4-state Potts model on the stretched triangular lattice, with J₁, J₂, J₃ and J₄

The infinite stretched triangular lattice consists of the integer points (x, y) with x + y even, with metric R² = x² + 5y². Each site has one of 4 colours s, and H = Σ J δ(sᵢ, sⱼ), counting each pair once, with couplings labelled by symmetry class.

class | R² | example | pairs per site
1 | 4 | (0,0) to (2,0) | 1
2 | 6 | (0,0) to (1,1) | 2
3 | 14 | (0,0) to (3,1) | 2
4 | 16 | (0,0) to (4,0) | 1

Bound the ground-state energy per site, E₀, for (J₁, J₂, J₃, J₄) = (−10, −2, 1, 6), (5, −2, −1, −1) and (3, −1, 1, −1).

With spatial averages P = ⟨δ(sᵢ, sⱼ)⟩, the energy per site is E = J₁P₁ + 2J₂P₂ + 2J₃P₃ + J₄P₄. An inequality that holds in every state of a small cluster can be averaged over all the cluster's symmetry images. That makes it a linear constraint on these moments in any configuration, periodic or not. Below, a, b, c, … are the values on a cluster's sites, in order, and brackets give the classes of their pairs. Each step adds a constraint that the last optimum violates, and minimizes E again. The steps were picked from a wider search, with the final certificate known.

For (−10, −2, 1, 6), E = −10P₁ − 4P₂ + 2P₃ + 6P₄. Term by term, E ≥ −14 at the moments (P₁, P₂, P₃, P₄) = (1, 1, 0, 0).
On the straight row a (−2,0), b (0,0), c (2,0) [ab, bc in class 1; ac in 4], weights 1, −1, 1 give ⟨Σ N²⟩ = 3 − 4P₁ + 2P₄ ≥ 1, or L₁ = 1 − 2P₁ + P₄ ≥ 0. Here N is the total weight of the sites of one colour, and 4 integers with a given sum have the least Σ N² when as equal as possible. It was −1 at the last optimum; now linear programming gives E ≥ −9 at (1/2, 1, 0, 0).
On the triangle a (−2,0), b (0,0), c (1,1) [ab in 1; bc in 2; ac in 3], weights 1, −1, 1 give ⟨Σ N²⟩ = 3 − 2P₁ − 2P₂ + 2P₃ ≥ 1, or L₂ = 1 − P₁ − P₂ + P₃ ≥ 0. It was −1/2; now E ≥ −8 at (1/2, 1, 1/2, 0).
On (0,0), (4,0), (1,1) [ac in 2; bc in 3; ab in 4], weights 1, 1, −1 give ⟨Σ N²⟩ = 3 − 2P₂ − 2P₃ + 2P₄ ≥ 1, or L₃ = 1 − P₂ − P₃ + P₄ ≥ 0. It was −1/2; now E ≥ −15/2 at (1/2, 3/4, 1/4, 0).
The certificate is E + 15/2 = (7/2)L₁ + 3L₂ + L₃ + (3/2)P₄, in which no term is negative. From above, a search of periodic cells suggests colour 1 where x − y ≡ 0, 2 mod 8; otherwise colour 2 (4-site cell). Per cell 2 of 4, 6 of 8, 2 of 8 and 0 of 4 pairs are alike, which matches the optimum, so E₀ = −15/2.
Relative to the ordering energy (a uniformly random configuration’s energy minus this one’s), −3/2 + 15/2 = 6, the gap went 108%, 25%, 8.3%, 0, and dropping one constraint reopens it to 58% (L₁), 25% (L₂) or 8.3% (L₃). For general couplings the multipliers are (J₂ − J₁ − J₃)/2 on L₁, J₃ − J₂ on L₂, −J₂ − J₃ on L₃ and (J₁ + J₂ + 3J₃ + 2J₄)/2 on P₄. Varying J₄ alone, the proof holds for J₄ ≥ 9/2. Below 9/2 the structure is beaten by colour 1 everywhere, with moments (1, 1, 1, 1).

For (5, −2, −1, −1), E = 5P₁ − 4P₂ − 2P₃ − P₄. With L₁ to L₃, E ≥ −7 at (0, 1, 1, 1).
On the sites of L₂, weights 1, 1, −1 give ⟨Σ N²⟩ = 3 + 2P₁ − 2P₂ − 2P₃ ≥ 1, or L₄ = 1 + P₁ − P₂ − P₃ ≥ 0. It was −1; now E ≥ −5 at (0, 1, 0, 1).
On the sites of L₃, weights −1, 1, 1 give ⟨Σ N²⟩ = 3 − 2P₂ + 2P₃ − 2P₄ ≥ 1, or L₅ = 1 − P₂ + P₃ − P₄ ≥ 0. It was −1; now E ≥ −4 at (0, 1, 0, 0).
The certificate is E + 4 = 3L₄ + L₅ + 2P₁. Take colour 1 where x − y ≡ 0 mod 4; otherwise colour 2 (2-site cell). Per cell 0 of 2, 2 of 4, 2 of 4 and 2 of 2 pairs are alike, and the moments are (0, 1/2, 1/2, 1), so E₀ = −4.
Relative to the ordering energy, −1/2 + 4 = 7/2, the gap went 86%, 29%, 0, and dropping one constraint reopens it to 86% (L₄) or 29% (L₅). The simpler choice of colour 1 everywhere has moments (1, 1, 1, 1), so the certificate's nonzero term is P₁ = 1, and it lies 2·1 = 2 above the lower bound.

For (3, −1, 1, −1), E = 3P₁ − 2P₂ + 2P₃ − P₄. With L₁ to L₅, E ≥ −2 at (0, 1, 0, 0).
On (0,0), (2,0), (1,1) [ab in 1; ac, bc in 2], weights 1, 1, −1 give ⟨Σ N²⟩ = 3 + 2P₁ − 4P₂ ≥ 1, or L₆ = 1 + P₁ − 2P₂ ≥ 0. It was −1; now E ≥ −3/2 at (0, 1/2, 0, 1/2).
On a (−2,0), b (0,0), c (2,0), d (−1,1), e (1,1), with [ab] for δ(a, b), add these lines, whose means follow the arrows:
  [ab] + [bc] + [de] → 3P₁
  −([ad] + [bd] + [be] + [ce]) → −4P₂
  [ae] + [cd] → 2P₃
  −[ac] → −P₄
Over 4⁵ states the least sum is −2, so L₇ = 2 + 3P₁ − 4P₂ + 2P₃ − P₄ ≥ 0. It was −1/2; now E ≥ −4/3 at (0, 1/3, 0, 2/3).
The certificate is E + 4/3 = (2/3)L₅ + (1/3)L₇ + 2P₁ + (2/3)P₃. Take colour 1 where x ≡ 0, 1, 5 mod 9; colour 2 for 3, 4, 8; otherwise colour 3 (9-site cell). Per cell 0 of 9, 6 of 18, 0 of 18 and 6 of 9 pairs are alike, which matches the optimum, so E₀ = −4/3.
Relative to the ordering energy, 1/2 + 4/3 = 11/6, the gap went 36%, 9.1%, 0, and dropping one constraint reopens it to 9.1% (L₅) or 9.1% (L₇). As P₄ = 2/3 − (4/3)L₅ + (1/3)L₇ − P₁ + (2/3)P₃, any configuration within ε of E₀ has 2/3 − 2ε ≤ P₄ ≤ 2/3 + ε.

The searches whose results were kept took 0.2 s.